Inner projections for two electrons in a three-dimensional trap, with screened Coulomb repulsion

Two electrons in ℝ³ have H = ½(p₁² + p₂² + r₁² + r₂²) + V in oscillator units, with V = 8/(0.25r + r³) at distance r. E is the second level with relative angular momentum 0 (a singlet) and an unexcited centre of mass.

Bounds are rounded outwards (lower ones down, upper ones up). Gaps come from the printed numbers.

Write the state as f(r) times the free exp(−r²/4). On f, H = 3 + K + V, and means ⟨…⟩ have the weight r² exp(−r²/2). Here Krᵏ = k rᵏ − k(k + 1) rᵏ⁻², so Kr = −2/r + r, Kr² = −6 + 2r² and Kr³ = −12r + 3r³. Its levels are 0, 2, 4, 6, … ⟨Krᵏ⟩ = 0 and ⟨r⟩ = μ = 2√(2/π) ≈ 1.595769 give ⟨r⁻¹⟩ = (1/2)μ, ⟨r²⟩ = 3, ⟨r³⟩ = 4μ, ⟨r⁴⟩ = 15, ⟨r⁵⟩ = 24μ, ⟨r⁶⟩ = 105, ⟨r⁷⟩ = 192μ, ⟨r⁸⟩ = 945 and ⟨r⁹⟩ = 1920μ.

Schwarz's inequality gives V ≥ |g⟩⟨g|/⟨g²/V⟩ for any g. Choosing g = (K − ε)f makes this weaker repulsion solvable: it lifts as many of K's levels above ε as the quadratic form G = ⟨fg⟩ + ⟨g²/V⟩ has negative directions. Try f = 1 − (1/3)r², with Kf = 2 − (2/3)r² and 1/V = (0.25r + r³)/8:
⟨f²⟩ = ⟨1 − (2/3)r² + (1/9)r⁴⟩ = 1 − 2 + 5/3 = 2/3
⟨(0.25r + r³)f²⟩ = ⟨(1/4)r + (5/6)r³ − (23/36)r⁵ + (1/9)r⁷⟩ = (1/4)μ + (10/3)μ − (46/3)μ + (64/3)μ = (115/12)μ.
So G ≈ 1.9116(ε − 2)² − 0.66667(ε − 2), negative from 2.000 to 2.349. Hence E − 3 ≥ 2.348.

At ε = 3.64, one of two levels must be lifted:
f = 1 − 2.656r + 3.549r² − 1.033r³
g = 5.312/r − 24.934 + 19.40784r − 5.82036r² + 0.66112r³
⟨fg⟩ ≈ −3.64002
⟨g²/V⟩ ≈ 3.63810.
G ≈ −0.00192 < 0, so E − 3 ≥ 3.64. Bazley's projection on 2, 3, 4, 8 and 16 of K's eigenfunctions gives 3.049, 3.633, 3.6699, 3.6736 and 3.67502.

Building f from the first n of 1, r, r², …, with Rayleigh–Ritz in the same, encloses E − 3. Gaps are relative to V's shift of this level, about 1.68.
n | lower | upper | gap | time
3 | 3.18 | 4.76 | 94% | 50 ms
4 | 3.640 | 3.688 | 2.9% | 10 ms
6 | 3.67512 | 3.67594 | 0.049% | 20 ms
8 | 3.67553 | 3.67570 | 0.010% | 30 ms
12 | 3.6756757 | 3.6756769 | 7.1×10⁻⁵% | 70 ms
16 | 3.67567634 | 3.67567658 | 1.4×10⁻⁵% | 0.12 s
24 | 3.67567656443 | 3.67567656536 | 5.5×10⁻⁸% | 0.25 s
So 6.67567656443 ≤ E ≤ 6.67567656536.